Testing seven moments of two boson modes

The a are boson annihilation operators. Does any state have these means?
  (a) ⟨a₂⟩ = −0.1, ⟨a₁²⟩ = 0.78, ⟨a₁†a₁⟩ = 0.5, ⟨a₂†a₂⟩ = 1.38, ⟨a₂†a₁²⟩ = −0.54, ⟨a₁†a₁a₂⟩ = 0.1, ⟨a₁†a₂†a₁a₂⟩ = 0.78
  (b) ⟨a₂⟩ = 0.6, ⟨a₁²⟩ = −0.2, ⟨a₁†a₁⟩ = 0.25, ⟨a₂†a₂⟩ = 1.4, ⟨a₂†a₁²⟩ = 0.6, ⟨a₁†a₁a₂⟩ = 0.4, ⟨a₁†a₂†a₁a₂⟩ = 0.95
  (c) ⟨a₂⟩ = −0.4, ⟨a₁²⟩ = 0, ⟨a₁†a₁⟩ = 0.5, ⟨a₂†a₂⟩ = 0.5, ⟨a₂†a₁²⟩ = 0, ⟨a₁†a₁a₂⟩ = −0.2, ⟨a₁†a₂†a₁a₂⟩ = 0.1
  (d) ⟨a₂⟩ = −0.48, ⟨a₁²⟩ = −0.08, ⟨a₁†a₁⟩ = 0.1, ⟨a₂†a₂⟩ = 0.22, ⟨a₂†a₁²⟩ = −0.16, ⟨a₁†a₁a₂⟩ = 0, ⟨a₁†a₂†a₁a₂⟩ = 0.1

(a) For A = x₁·a₁† + x₂·a₁ + x₃·a₁†a₂ with real x, every state has ⟨A†A⟩ = xᵀMx ≥ 0. Here Mᵢⱼ is the real part of ⟨Oᵢ†Oⱼ⟩, for the operators O in A. The given means are real, so the adjoint of each operator has the same mean:
  M₁₁ = 1 + ⟨a₁†a₁⟩; M₁₂ = ⟨a₁²⟩; M₁₃ = ⟨a₂⟩ + ⟨a₁†a₁a₂⟩
  M₂₂ = ⟨a₁†a₁⟩; M₂₃ = ⟨a₂†a₁²⟩
  M₃₃ = ⟨a₂†a₂⟩ + ⟨a₁†a₂†a₁a₂⟩
With the given numbers, M = [[1.5, 0.78, 0], [0.78, 0.5, −0.54], [0, −0.54, 2.16]]. No principal 2 × 2 minor is negative. Completing squares,
  50xᵀMx = (27/4)(−x₂ + 4x₃)² + (3/25)(25x₁ + 13x₂)² − (203/100)x₂².

The squared forms are independent, so a negative coefficient makes xᵀMx negative for some x, and no state has these means. For example, A = −4a₁ + 2a₁† − a₁†a₂ demands 4 − 4⟨a₂⟩ − 16⟨a₁²⟩ + 20⟨a₁†a₁⟩ + ⟨a₂†a₂⟩ + 8⟨a₂†a₁²⟩ − 4⟨a₁†a₁a₂⟩ + ⟨a₁†a₂†a₁a₂⟩ ≥ 0, but 4 − 4·(−0.1) − 16·0.78 + 20·0.5 + 1.38 + 8·(−0.54) − 4·0.1 + 0.78 = −0.64.

(b) With the given numbers, M = [[1.25, −0.2, 1], [−0.2, 0.25, 0.6], [1, 0.6, 2.35]]. Completing squares,
  20xᵀMx = (1/5)(−4x₁ + 5x₂ + 12x₃)² + (1/455)(148x₁ + 91x₃)² − (2397/91)x₁².

No state has these means: A = 2a₁ + a₁† − a₁†a₂ demands 1 − 2⟨a₂⟩ + 4⟨a₁²⟩ + 5⟨a₁†a₁⟩ + ⟨a₂†a₂⟩ − 4⟨a₂†a₁²⟩ − 2⟨a₁†a₁a₂⟩ + ⟨a₁†a₂†a₁a₂⟩ ≥ 0, but 1 − 2·0.6 + 4·(−0.2) + 5·0.25 + 1.4 − 4·0.6 − 2·0.4 + 0.95 = −0.6.

(c) With the given numbers, M = [[1.5, 0, −0.6], [0, 0.5, 0], [−0.6, 0, 0.6]]. Completing squares,
  10xᵀMx = 5x₂² + 6(−x₁ + x₃)² + 9x₁².

No square has a negative coefficient, which proves nothing by itself. But the means are those of (1 − 2a₁† − 2a₂† + a₁†a₂†)|0⟩, of squared norm 10.

(d) With the given numbers, M = [[1.1, −0.08, −0.48], [−0.08, 0.1, −0.16], [−0.48, −0.16, 0.32]]. Completing squares,
  50xᵀMx = 4(−3x₁ − x₂ + 2x₃)² + (−16x₁ + x₂)² − 237x₁².

No state has these means: A = 2a₁ + a₁† + a₁†a₂ demands 1 + 2⟨a₂⟩ + 4⟨a₁²⟩ + 5⟨a₁†a₁⟩ + ⟨a₂†a₂⟩ + 4⟨a₂†a₁²⟩ + 2⟨a₁†a₁a₂⟩ + ⟨a₁†a₂†a₁a₂⟩ ≥ 0, but 1 + 2·(−0.48) + 4·(−0.08) + 5·0.1 + 0.22 + 4·(−0.16) + 0.1 = −0.1.